Bottom of the lowest band, from local energies, in a hexagonal lattice with space group P6/mmm

A particle in the infinite continuum has H = −∇² + V, where

V = 0.8 C₁ + 0.3 C₂
C₁ = [cos x + cos y + cos(x − y)] cos z
C₂ = cos(2x − y) + cos(x − 2y) + cos(x + y)

The coordinates are the phases bᵢ·r of the cell's reciprocal basis, so ∇² = ∂x² + ∂x∂y + ∂y² + 1.5∂z², with energies in units of ħ²b₁²/2m. Reciprocal vectors G = (h, j, l) have integer entries, and |G|² = h² + hj + j² + 1.5l². Bound the least energy E₀, which is measured from V's mean.

Bounds are rounded outwards (lower ones down, upper ones up). Percentages come from the printed numbers.

Term by term V ≥ −(0.8×3 + 0.3×3) = −3.3, and subdividing the cell proves V ≥ v = −1.52. To improve on E₀ ≥ −1.52, write H = (∇ + ∇S)†·(∇ + ∇S) + ε, with S real and periodic. Here ε = V + ∇²S − |∇S|² is the local energy of exp(−S). The first term is nonnegative and annihilates exp(−S), so min ε ≤ E₀ ≤ max ε (Barta).

Build S from C₁ and C₂. Each symmetrized wave C below has −∇²C = tC, so its coefficient in ∇Cᵢ·∇Cⱼ is that in CᵢCⱼ times (tᵢ + tⱼ − t)/2.

wave | t | size at most
C₁ | 2.5 | 3
C₂ | 3 | 3
C₃ = cos x + cos y + cos(x − y) | 1 | 3
C₄ = cos 2x + cos 2y + cos(2x − 2y) | 4 | 3
C₅ = [cos 2x + cos 2y + cos(2x − 2y)] cos z | 5.5 | 3
C₆ = cos 2z | 6 | 1
C₇ = [cos x + cos y + cos(x − y)] cos 2z | 7 | 3
C₈ = [cos(3x − 2y) + cos(3x − y) + cos(2x − 3y) + cos(2x + y) + cos(x − 3y) + cos(x + 2y)] cos z | 8.5 | 6
C₉ = cos 3x + cos 3y + cos(3x − 3y) | 9 | 3
C₁₀ = [cos(2x − y) + cos(x − 2y) + cos(x + y)] cos 2z | 9 | 3
C₁₁ = [cos 2x + cos 2y + cos(2x − 2y)] cos 2z | 10 | 3
C₁₂ = cos(4x − 2y) + cos(2x − 4y) + cos(2x + 2y) | 12 | 3

C₁² = 3/4 + (1/2) C₃ + (1/2) C₂ + (1/4) C₄ + (3/4) C₆ + (1/2) C₇ + (1/2) C₁₀ + (1/4) C₁₁, so |∇C₁|² = 15/8 + C₃ + (1/2) C₂ + (1/8) C₄ − (3/8) C₆ − (1/2) C₇ − C₁₀ − (5/8) C₁₁
C₁C₂ = C₁ + C₅ + (1/2) C₈, so ∇C₁·∇C₂ = (3/2) C₁ − (3/4) C₈
C₂² = 3/2 + C₂ + C₉ + (1/2) C₁₂, so |∇C₂|² = 9/2 + (3/2) C₂ − (3/2) C₉ − (3/2) C₁₂

For S = s₁C₁ + s₂C₂, ε has mean −1.875 s₁² − 4.5 s₂², and its terms include C₁ times 0.8 − 2.5 s₁ − 3 s₁s₂ and C₂ times 0.3 − 3 s₂ − 0.5 s₁² − 1.5 s₂².

The coefficients 0.32 and 0.1 would make ∇²S cancel V. Tuned for a term-by-term estimate, S = 0.29 C₁ + 0.082 C₂ gives
ε = −0.1879455 + 0.00366 C₁ + 0.001864 C₂ − 0.0841 C₃ − 0.0105125 C₄ + 0.0315375 C₆ + 0.04205 C₇ + 0.03567 C₈ + 0.010086 C₉ + 0.0841 C₁₀ + 0.0525625 C₁₁ + 0.010086 C₁₂.
The waves add up to at most 1.1427 in size, so E₀ ≥ −1.331.

Tuned for the true minimum, S = 0.24 C₁ + 0.051 C₂ gives
ε = −0.1197045 + 0.16328 C₁ + 0.1142985 C₂ − 0.0576 C₃ − 0.0072 C₄ + 0.0216 C₆ + 0.0288 C₇ + 0.01836 C₈ + 0.0039015 C₉ + 0.0576 C₁₀ + 0.036 C₁₁ + 0.0039015 C₁₂.
At (0, π/2, π), ε ≈ −0.454, and subdivision proves −0.455 ≤ ε ≤ 1.05 everywhere.

Since min ε is concave in S, it can be maximized numerically, and then proved by subdivision. The listed waves join S in order of their terms' sizes in the last ε above. The shortfall is measured from the upper end of −0.19836 ≤ E₀ ≤ −0.19835, which Ritz's method and a Schur complement give in 835 fully symmetric functions (the ground state is positive, so it has that symmetry).

waves in S | rounded coefficients of C₁, C₂ | E₀ ≥ | relative shortfall | time
C₁ and C₂ | 0.24, 0.051 | −0.455 | 129% | 0.2 s
+ C₃, C₁₀ | 0.26, 0.068 | −0.334 | 68% | 1.4 s
+ C₇, C₈, C₁₁ | 0.27, 0.079 | −0.275 | 39% | 5.6 s
+ C₄, C₅, C₆, C₉, C₁₂ | 0.28, 0.081 | −0.254 | 28% | 0.6 s
+ 12 more from the previous row's ε | 0.28, 0.080 | −0.2083 | 5.0% | 0.9 s

Add one wave to C₁ and C₂ and optimize again, for six of the ten others. C₃ with a rounded coefficient of −0.074 gives E₀ ≥ −0.424 (removing 12% of the shortfall), C₇ with 0.011 gives −0.430 (9.7%), C₁₀ with 0.011 gives −0.362 (36%) and C₁₁ with 0.0033 gives −0.408 (18%). C₄ and C₈ each remove little or nothing.

Second-order perturbation theory gives −0.8²×(3/4)/2.5 − 0.3²×(3/2)/3 ≈ −0.2370, which is provably too low, by about 19% of |E₀|.